Diamagnetism and the Landau bound combined

(a) A particle in the plane has H = Π² + V, where Π = p − A and ħ = 2m = 1. The field curl A is B = r²/2 + 6, and V = r⁴ + r²/2. Enclose its lowest energy E₀ over all angular momenta.
(b) As in (a), with B = 4r² + 6.

Bounds are rounded outwards (lower ones down, upper ones up). Gaps and percentages come from the rounded numbers as printed.

(a) As [Π₁, Π₂] = iB, Π² − B is a square. By the diamagnetic inequality also Π² ≥ div W − W² for any radial field W, with div W = W′ + W/r. Mixing them in shares θ and 1 − θ gives H ≥ U = V + θB + (1 − θ)(div W − W²).

θ = 1 has U = r⁴ + r² + 6, and so E₀ ≥ 6.

θ = 0 with W = 3r/2 has
  U = r⁴ + r²/2 + (3 − 9r²/4) = r⁴ − 7r²/4 + 3
  U − 143/64 = r⁴ − 7r²/4 + 49/64 = (r² − 7/8)² ≥ 0
so E₀ ≥ 143/64 > 2.2343.

θ = 9/10 with W = r² + 7r/2 has
  U = r⁴ + r²/2 + (9/10)(r²/2 + 6) + (1/10)(−r⁴ − 7r³ − 49r²/4 + 3r + 7) = 9r⁴/10 − 7r³/10 − 11r²/40 + 3r/10 + 61/10
  U − 61/10 = 9r⁴/10 − 7r³/10 − 11r²/40 + 3r/10 = (9/10)r²(r − 2/3)² + (1/2)r(r − 27/40)² + 231r/3200 ≥ 0
so E₀ ≥ 61/10 = 6.1.

Upper bound. Take A azimuthal, of size r³/8 + 3r. Radial states see the potential r⁶/64 + 7r⁴/4 + 19r²/2. The state ψ = e^(−ar²/2) has ⟨rⁿ⁺²⟩/⟨rⁿ⟩ = (n + 2)/(2a), and kinetic energy a. So ⟨H⟩ = a + 3/(32a³) + 7/(2a²) + 19/(2a), which has a minimum near a = 3.40, and a = 7/2 gives E₀ ≤ 7/2 + 3/1372 + 2/7 + 19/7 = 8921/1372 < 6.5022.

So 6.1000 ≤ E₀ ≤ 6.5022, a gap of 6.5% of ⟨Π²⟩ (6.18). Numerically (uncertified) E₀ ≈ 6.49607. On the same scale the lower bounds 6.0000, 2.2343 and 6.1000 miss it by 8.0%, 69% and 6.4%, and the upper by 0.099%.

(b) θ = 1 has U = r⁴ + 9r²/2 + 6, and so E₀ ≥ 6.

θ = 0 with W = 3r/2 has
  U = r⁴ + r²/2 + (3 − 9r²/4) = r⁴ − 7r²/4 + 3
  U − 11/5 = r⁴ − 7r²/4 + 4/5 = (r² − 7/8)² + 11/320 ≥ 0
so E₀ ≥ 11/5 = 2.2.

θ = 9/10 with W = 7r − r² has
  U = r⁴ + r²/2 + (9/10)(4r² + 6) + (1/10)(−r⁴ + 14r³ − 49r² − 3r + 14) = 9r⁴/10 + 7r³/5 − 4r²/5 − 3r/10 + 34/5
  U − 53/8 = 9r⁴/10 + 7r³/5 − 4r²/5 − 3r/10 + 7/40 = r(r − 1/3)²(9r/10 + 2) + (13/30)(r − 47/78)² + 31/1755 ≥ 0
so E₀ ≥ 53/8 = 6.625.

Upper bound. Take A azimuthal, of size r³ + 3r. Radial states see the potential r⁶ + 7r⁴ + 19r²/2. The state ψ = e^(−ar²/2) has ⟨rⁿ⁺²⟩/⟨rⁿ⟩ = (n + 2)/(2a), and kinetic energy a. So ⟨H⟩ = a + 6/a³ + 14/a² + 19/(2a), which has a minimum near a = 4.16, and a = 4 gives E₀ ≤ 4 + 3/32 + 7/8 + 19/8 = 235/32 < 7.344.

So 6.625 ≤ E₀ ≤ 7.344, a gap of 10% of ⟨Π²⟩ (7.07). Numerically (uncertified) E₀ ≈ 7.3093. On the same scale the lower bounds 6.000, 2.200 and 6.625 miss it by 19%, 72% and 9.7%, and the upper by 0.49%.